Testing ten moments of four fermion modes

The c are fermion operators, and n = c†c. Does any state have these means?
  (a) ⟨n₁n₂⟩ = 0.1, ⟨n₁n₃⟩ = 0.4, ⟨n₁n₄⟩ = 0.1, ⟨n₃n₄⟩ = 0.8, ⟨n₁c†₂c₃⟩ = 0.2, ⟨n₁c†₂c₄⟩ = 0.1, ⟨n₁c†₃c₄⟩ = 0.2, ⟨n₃c†₁c₄⟩ = 0.4, ⟨n₄c†₁c₃⟩ = −0.1, ⟨c†₁c†₂c₄c₃⟩ = −0.2
  (b) ⟨n₁n₂⟩ = 0.5, ⟨n₁n₃⟩ = 0.1, ⟨n₁n₄⟩ = 0.8, ⟨n₃n₄⟩ = 0.4, ⟨n₁c†₂c₃⟩ = 0.1, ⟨n₁c†₂c₄⟩ = 0.1, ⟨n₁c†₃c₄⟩ = 0.1, ⟨n₃c†₁c₄⟩ = 0.2, ⟨n₄c†₁c₃⟩ = 0, ⟨c†₁c†₂c₄c₃⟩ = 0.1
  (c) ⟨n₁n₂⟩ = 0.05, ⟨n₁n₃⟩ = 0.2, ⟨n₁n₄⟩ = 0.05, ⟨n₃n₄⟩ = 0.2, ⟨n₁c†₂c₃⟩ = −0.1, ⟨n₁c†₂c₄⟩ = −0.05, ⟨n₁c†₃c₄⟩ = 0.1, ⟨n₃c†₁c₄⟩ = −0.2, ⟨n₄c†₁c₃⟩ = 0.1, ⟨c†₁c†₂c₄c₃⟩ = −0.1
  (d) ⟨n₁n₂⟩ = 0.45, ⟨n₁n₃⟩ = 0.15, ⟨n₁n₄⟩ = 0.2, ⟨n₃n₄⟩ = 0.05, ⟨n₁c†₂c₃⟩ = −0.15, ⟨n₁c†₂c₄⟩ = 0, ⟨n₁c†₃c₄⟩ = 0.1, ⟨n₃c†₁c₄⟩ = 0.05, ⟨n₄c†₁c₃⟩ = −0.1, ⟨c†₁c†₂c₄c₃⟩ = 0.15

(a) For A = x₁·c₂c₁ + x₂·c₃c₁ + x₃·c₄c₁ + x₄·c₄c₃ with real x, every state has ⟨A†A⟩ = xᵀMx ≥ 0 (the D condition). Here Mᵢⱼ is the real part of ⟨Oᵢ†Oⱼ⟩, for the operators O in A. The given means are real, so the adjoint of each operator has the same mean:
  M₁₁ = ⟨n₁n₂⟩; M₁₂ = ⟨n₁c†₂c₃⟩; M₁₃ = ⟨n₁c†₂c₄⟩; M₁₄ = ⟨c†₁c†₂c₄c₃⟩
  M₂₂ = ⟨n₁n₃⟩; M₂₃ = ⟨n₁c†₃c₄⟩; M₂₄ = −⟨n₃c†₁c₄⟩
  M₃₃ = ⟨n₁n₄⟩; M₃₄ = ⟨n₄c†₁c₃⟩
  M₄₄ = ⟨n₃n₄⟩
With the given numbers, M = [[0.1, 0.2, 0.1, −0.2], [0.2, 0.4, 0.2, −0.4], [0.1, 0.2, 0.1, −0.1], [−0.2, −0.4, −0.1, 0.8]]. No principal 2 × 2 minor is negative. Completing squares,
  10xᵀMx = (x₁ + 2x₂ + x₃ − 2x₄)² + (1/4)(x₃ + 4x₄)² − (1/4)x₃².

The squared forms are independent, so a negative coefficient makes xᵀMx negative for some x, and no state has these means. For example, A = c₂c₁ + 2c₃c₁ − 3c₄c₁ + c₄c₃ demands ⟨n₁n₂⟩ + 4⟨n₁n₃⟩ + 9⟨n₁n₄⟩ + ⟨n₃n₄⟩ + 4⟨n₁c†₂c₃⟩ − 6⟨n₁c†₂c₄⟩ − 12⟨n₁c†₃c₄⟩ − 4⟨n₃c†₁c₄⟩ − 6⟨n₄c†₁c₃⟩ + 2⟨c†₁c†₂c₄c₃⟩ ≥ 0, but 0.1 + 4·0.4 + 9·0.1 + 0.8 + 4·0.2 − 6·0.1 − 12·0.2 − 4·0.4 − 6·(−0.1) + 2·(−0.2) = −0.2.

(b) With the given numbers, M = [[0.5, 0.1, 0.1, 0.1], [0.1, 0.1, 0.1, −0.2], [0.1, 0.1, 0.8, 0], [0.1, −0.2, 0, 0.4]]. Completing squares,
  10xᵀMx = (1/4)(x₁ − 2x₂ + 4x₄)² + (1/8)(x₁ + x₂ + 8x₃)² + (1/296)(37x₁ + 11x₂)² − (79/148)x₂².

No state has these means: A = c₂c₁ − 2c₃c₁ − c₄c₃ demands ⟨n₁n₂⟩ + 4⟨n₁n₃⟩ + ⟨n₃n₄⟩ − 4⟨n₁c†₂c₃⟩ − 4⟨n₃c†₁c₄⟩ − 2⟨c†₁c†₂c₄c₃⟩ ≥ 0, but 0.5 + 4·0.1 + 0.4 − 4·0.1 − 4·0.2 − 2·0.1 = −0.1.

(c) With the given numbers, M = [[0.05, −0.1, −0.05, −0.1], [−0.1, 0.2, 0.1, 0.2], [−0.05, 0.1, 0.05, 0.1], [−0.1, 0.2, 0.1, 0.2]]. Completing squares,
  20xᵀMx = (x₁ − 2x₂ − x₃ − 2x₄)².

No square has a negative coefficient, which proves nothing by itself. But the means are those of −|1100⟩ + 2|1010⟩ + |1001⟩ + 3|0110⟩ − |0101⟩ + 2|0011⟩ (created in the order of the modes), of squared norm 20.

(d) With the given numbers, M = [[0.45, −0.15, 0, 0.15], [−0.15, 0.15, 0.1, −0.05], [0, 0.1, 0.2, −0.1], [0.15, −0.05, −0.1, 0.05]]. Completing squares,
  20xᵀMx = (x₂ + 2x₃ − x₄)² + (1/2)(−3x₁ + 2x₂)² + (1/2)(3x₁ + 2x₄)² − 2x₄².

No state has these means: A = c₂c₁ − c₄c₁ − 2c₄c₃ demands ⟨n₁n₂⟩ + ⟨n₁n₄⟩ + 4⟨n₃n₄⟩ − 2⟨n₁c†₂c₄⟩ + 4⟨n₄c†₁c₃⟩ − 4⟨c†₁c†₂c₄c₃⟩ ≥ 0, but 0.45 + 0.2 + 4·0.05 + 4·(−0.1) − 4·0.15 = −0.15.